Effective mass along ∇y from the ground state's density, in a body-centred orthorhombic lattice with space group Imm2

In the infinite continuum, H = −∇² + (∇²√ρ)/√ρ has ground state √ρ, where

ρ = 1 + 0.5 C₁ + 0.35 C₂ − 0.25 C₃
C₁ = cos x cos z
C₂ = cos x sin z
C₃ = cos y cos z

The coordinates are the phases of the reciprocal basis vectors, in which ∇² = ∂x² + 1.5∂y² + 0.5∂z². For small k along ∇y the lowest band is φ|k|². Bound φ = m/m*, which is also a mean-field condensate's superfluid fraction at this density.

Bounds are rounded outwards (lower ones down, upper ones up). Percentages come from the printed numbers.

For periodic u, the state √ρ exp(iκ(y + u)) has energy κ²J, where J = ⟨ρ|∇(y + u)|²⟩ is a mean over the cell. The best u is exact to order κ², so φ = min J/1.5. Subdividing the cell proves 0.17 ≤ ρ ≤ 1.83, so φ ≥ 0.17. By Cauchy–Schwarz, any conserved current also gives a lower bound. A uniform one gives φ ≥ 1/⟨1/ρ⟩ ≥ 0.86, and straight streamlines (Leggett) the mean of each line's harmonic mean, φ ≥ 0.98. At fixed y, ρ averages to 1, so no u(y) improves on φ ≤ 1.

Any u has a residual r = ∇·ρ∇(y + u), and correcting it would lower J by exactly ⟨r (−∇·ρ∇)⁻¹ r⟩. Replacing ρ there by its extremes puts the minimum between J − R/0.17 and J − R/1.83, where R = ⟨r (−∇²)⁻¹ r⟩. These six waves are needed, with −∇²f = tf:

wave | t | mean square
f₁ = sin y cos z | 2 | 1/4
f₂ = cos x sin y | 2.5 | 1/4
f₃ = cos x sin y sin 2z | 4.5 | 1/8
f₄ = cos x sin y cos 2z | 4.5 | 1/8
f₅ = sin 2y | 6 | 1/2
f₆ = sin 2y cos 2z | 8 | 1/4

∇y·∇C₁ = 0, ∇y·∇C₂ = 0 and ∇y·∇C₃ = −1.5 f₁. So u = 0 has r = 0.375 f₁ and R = 0.375²×(1/4)/2 ≈ 0.01758, giving 0.931 ≤ φ ≤ 0.994, which gains nothing from below. Next vary u in f₁.

−∇·(C₁∇f₁) = (3/4) f₂ + (5/4) f₄
−∇·(C₂∇f₁) = (5/4) f₃
−∇·(C₃∇f₁) = (3/4) f₅ + f₆

With coefficient c₁, J = 1.5 − 0.1875 c₁ + 0.5 c₁². Near its minimum, u = 0.19 f₁ has J ≈ 1.48243 and
r = −0.005 f₁ − 0.07125 f₂ − 0.083125 f₃ − 0.11875 f₄ + 0.035625 f₅ + 0.0475 f₆.
Then R ≈ 0.00127 (its largest parts being 40% from f₂, 31% from f₄ and 15% from f₃), so 0.9833 ≤ φ ≤ 0.9879. The best u has the symmetry of ∇y·∇ρ, and all such waves up to a cutoff give:

symmetrized waves in u | J/1.5 ≤ | φ ≥ | φ ≤ | width/(1 − φ) | time
2 with t ≤ 2 | 0.9883 | 0.9834 | 0.9879 | 35% | 0.9 ms
5 with t ≤ 4.5 | 0.9876 | 0.9863 | 0.9875 | 9.4% | 0.8 ms
12 with t ≤ 7.5 | 0.98736 | 0.98684 | 0.98731 | 3.7% | 0.9 ms
32 with t ≤ 14 | 0.987245 | 0.987211 | 0.987242 | 0.24% | 1 ms
72 with t ≤ 25.5 | 0.9872361 | 0.9872332 | 0.9872358 | 0.020% | 2 ms
170 with t ≤ 42 | 0.98723522 | 0.98723505 | 0.98723520 | 0.0012% | 3 ms

So 1.01292984 ≤ m*/m ≤ 1.01293001. Second order in ρ − 1 gives 1 − 0.01758/1.5, which is provably too high, by about 8.2% of 1 − φ. Along ∇x, φ lies in [0.9331, 0.9332], so that direction is heavier. Along ∇z, φ lies in [0.9628, 0.9629], so that direction is heavier.

Changing the modulation gives:

ρ | second order | certified φ
1 + 0.25 C₁ + 0.175 C₂ − 0.125 C₃ | 0.9971 | [0.9970, 0.9971]
1 + 0.35 C₂ − 0.25 C₃ | 0.9883 | [0.9880, 0.9881]
1 + 0.5 C₁ − 0.25 C₃ | 0.9883 | [0.9874, 0.9875]
1 + 0.5 C₁ + 0.35 C₂ | 1 | 1